The low levels of HeH₄⁵⁺ as a centred trigonal pyramid

Nucleus 1 (charge 1) is at (0,0,0); nuclei 2–4 (charge 1) are at height z = 0, 1.5 from the z axis, at azimuths 0°, 120° and 240°; nucleus 5 (charge 2) is at (0,0,1.8). They are held fixed. An electron in ℝ³, at distances r₁, …, r₅ from them, has H = −½Δ − 1/r₁ − 1/r₂ − 1/r₃ − 1/r₄ − 2/r₅ in atomic units. Which levels lie below −1.445, and in what order?

Bounds are rounded outwards (lower ones down, upper ones up). Gaps come from the printed bounds.

The point group C₃v makes the sites within {2–4} equivalent. Its 3 symmetry sectors are named here by a function that belongs to each, about the centroid, (s) being the invariant one and φ the azimuth; (x,y) is 2-fold. The second level of (s) is called 2(s). One s orbital on each of the 5 sites spans 3×(s) and (x,y), and the 15 p orbitals span 4×(s), 5×(x,y) and (sin 3φ).

The table gives the distances Rᵢⱼ and, from their unrounded values, the potential of the other charges Zⱼ and ⟨H⟩ (rounded up) in each nucleus's own 1s orbital.
site | to 1 | to 2 | to 3 | to 4 | to 5 | Σ Zⱼ/Rᵢⱼ | 1s energy
1 | 0 | 1.5 | 1.5 | 1.5 | 1.8 | 3.11 | −3.27
2 | 1.5 | 0 | 2.60 | 2.60 | 2.34 | 2.29 | −2.66
5 | 1.8 | 2.34 | 2.34 | 2.34 | 0 | 1.84 | −3.83

By Birman–Schwinger, the levels below −(1.7)²/2 are as many as the eigenvalues above 1.7 of Σ ZᵢPᵢₙ/n, where Zᵢ is site i's charge and Pᵢₙ projects on its shell n of Sturmians (hydrogen orbitals with exponent 1.7) in the inner product of −½Δ + 1.445. Past shell N, replacing 1/n by 0 can only lower that count, and by 1/(N+1) only raise it. The larger count is finite once 6/(N+1) < 1.7, from N = 3 on. Interval arithmetic gives these numbers of levels in each sector, and of states in all:
N | (s) | (x,y) | others | states | time
2 | ≥2 | ≥0 | ≥0 | ≥2 | 9 ms
3 | 2–8 | 1–6 | 0–1 | 4–21 | 30 ms
4 | 4–6 | 1–3 | 0 | 6–12 | 40 ms
6 | 5 | 3 | 0 | 11 | 60 ms
So exactly 11 states, not counting spin, lie below −1.445.

Moving the exponent from 1.7 until a count changes encloses each level E.
level | N=4 (0.3 s) | N=8 (0.7 s) | N=12 (5.2 s) | functions | last gap/(−E)
1(s) | [−4.23, −3.69] | [−4.001, −3.913] | [−3.977, −3.946] | 664 | 0.8%
2(s) | [−3.38, −2.86] | [−3.264, −3.201] | [−3.248, −3.224] | 664 | 0.7%
3(s) | [−2.11, −1.70] | [−1.996, −1.974] | [−1.9896, −1.9830] | 664 | 0.3%
4(s) | [−2.05, −1.49] | [−1.898, −1.860] | [−1.887, −1.874] | 664 | 0.7%
5(s) | [−1.77, −1.14] | [−1.585, −1.528] | [−1.568, −1.549] | 664 | 1%
1(x,y) | [−2.65, −2.37] | [−2.592, −2.573] | [−2.5866, −2.5810] | 1078 | 0.2%
2(x,y) | [−1.92, −1.43] | [−1.82, −1.80] | [−1.8148, −1.8093] | 1078 | 0.3%
3(x,y) | [−1.69, −1.34] | [−1.6400, −1.6342] | [−1.6388, −1.6374] | 1078 | 0.09%
Of 15 pairs of levels in different sectors, these columns order 10, 15 and 15. N = 12 proves 1(s) < 2(s) < 1(x,y) < 3(s) < 4(s) < 2(x,y) < 3(x,y) < 5(s).

The first excitation, to 2(s), costs between 0.698 and 0.753.

With all lengths times 2, N = 12 gives 1(s) in [−3.00, −2.83], 2(s) in [−2.081, −2.068], 1(x,y) in [−1.693, −1.676], 3(s) in [−1.549, −1.521], 4(s) in [−1.525, −1.492], 2(x,y) in [−1.398, −1.384], 3(x,y) in [−1.2234, −1.2184] and 5(s) in [−1.245, −1.205]. These enclosures don't show that any pair changes order.